Hydrogen in a lens-shaped cavity and an electric field

Hard paraboloids keep an electron to r + z < 3 and r − z < 6, with H = −½∇² − 1/r − 0.05z, in atomic units. Enclose E, the lowest level with L_z = 0, in the 3D continuum.

Bounds are rounded outwards (lower ones down, upper ones up), as are the least and greatest ratios before they are added. Gaps come from the printed numbers.

The cavity runs from z = −3 to 1.5, so the free atom gives E ≥ −0.5 − 0.075.

With ξ = r + z, η = r − z and ψ = f(ξ)g(η), r(H − ε)ψ/ψ = α(ξ) + β(η) − 1, where
  αf = −ξf″ − f′ + (−0.0125ξ² − ½εξ)f,
  βg = −ηg″ − g′ + (0.0125η² − ½εη)g.
For positive f and g that vanish at the wall, min α + min β ≥ 1 proves E ≥ ε, and max α + max β ≤ 1 proves E ≤ ε, since (H − ε)ψ/ψ then has one sign (Barta). Put ξ = 3t in f and η = 6t in g, with derivatives in t from now on. When a quotient's numerator and denominator are expanded in t^j(1 − t)^(n − j), it is a weighted mean of the ratios of their coefficients.

At ε = −0.32:
  6αf = −2t f″ − 2f′ + (2.88t − 0.675t²)f, and a finite α needs f″(1) = −f′(1),
  f = (1 − t)(33 − 23t + 10t² − 2t³) = 33 − 56t + 33t² − 12t³ + 2t⁴,
  α = (112 − 56.96t − 24.515t² + 44.325t³ − 12.51t⁴ + 1.35t⁵)/[6(33 − 23t + 10t² − 2t³)],
  with ratios 112/198 ≈ 0.5657, 503.04/852 ≈ 0.5904, 867.645/1488 ≈ 0.5831, 749.02/1320 ≈ 0.5674, 334.755/594 ≈ 0.5636, 63.69/108 ≈ 0.5897.
  6βg = −t g″ − g′ + (5.76t + 2.7t²)g, and a finite β needs g″(1) = −g′(1),
  g = (1 − t)(14 − 23t + 20t² − 9t³ + 2t⁴) = 14 − 37t + 43t² − 29t³ + 11t⁴ − 2t⁵,
  β = (37 − 54.36t + 31.32t² + 3.1t³ + 2.16t⁴ − 12.78t⁵ + 5.4t⁶)/[6(14 − 23t + 20t² − 9t³ + 2t⁴)],
  with ratios 37/84 ≈ 0.4405, 167.64/366 ≈ 0.4580, 314.52/690 ≈ 0.4558, 324.78/726 ≈ 0.4474, 210.78/450 ≈ 0.4684, 76.32/156 ≈ 0.4892, 11.84/24 ≈ 0.4933.
Since 0.563 + 0.440 > 1, E ≥ −0.32.

At ε = −0.26:
  6αf = −2t f″ − 2f′ + (2.34t − 0.675t²)f,
  f = (1 − t)(18 − 12t + 5t² − t³) = 18 − 30t + 17t² − 6t³ + t⁴,
  α = (60 − 33.88t − 8.23t² + 19.8t³ − 5.715t⁴ + 0.675t⁵)/[6(18 − 12t + 5t² − t³)],
  with ratios 60/108 ≈ 0.5556, 266.12/468 ≈ 0.5686, 456.25/822 ≈ 0.5550, 391.83/732 ≈ 0.5353, 173.675/330 ≈ 0.5263, 32.65/60 ≈ 0.5442.
  6βg = −t g″ − g′ + (4.68t + 2.7t²)g,
  g = (1 − t)(45 − 68t + 55t² − 23t³ + 5t⁴) = 45 − 113t + 123t² − 78t³ + 28t⁴ − 5t⁵,
  β = (113 − 168.4t + 126.26t² − 51.2t³ + 40.86t⁴ − 38.7t⁵ + 13.5t⁶)/[6(45 − 68t + 55t² − 23t³ + 5t⁴)],
  with ratios 113/270 ≈ 0.4185, 509.6/1212 ≈ 0.4205, 979.26/2340 ≈ 0.4185, 1029.84/2502 ≈ 0.4116, 655.82/1566 ≈ 0.4188, 230.46/546 ≈ 0.4221, 35.32/84 ≈ 0.4205.
Since 0.569 + 0.423 < 1, E ≤ −0.26.

Polynomials fitted to flatten α and β do better, and are checked exactly. Numerical solutions guide the fits and each ε. The ranges are taken at ε ≈ E, and gaps are relative to the free level's binding 1/2. Degrees 2 and 3 gave no enclosure.
degree | range of α | range of β | lower | upper | relative gap | seconds
4 | 0.013 | 0.064 | −0.38 | −0.24 | 0.28 | 0.2
6 | 9.5e-5 | 4.5e-4 | −0.29100 | −0.29030 | 0.0014 | 0.1
8 | 3.8e-7 | 2.9e-6 | −0.2906531 | −0.2906489 | 8.4e-6 | 0.2
11 | 4.4e-11 | 2.0e-9 | −0.2906511120 | −0.2906511093 | 5.4e-9 | 0.2
α and β approach the separation constants 0.5661 and 0.4339 (uncertified).

Varying the limit on r + z:
limit on r + z | lower | upper
2.1 | −0.04992 | −0.04991
2.7 | −0.23192 | −0.23191
3 | −0.29066 | −0.29065
4.2 | −0.41655 | −0.41654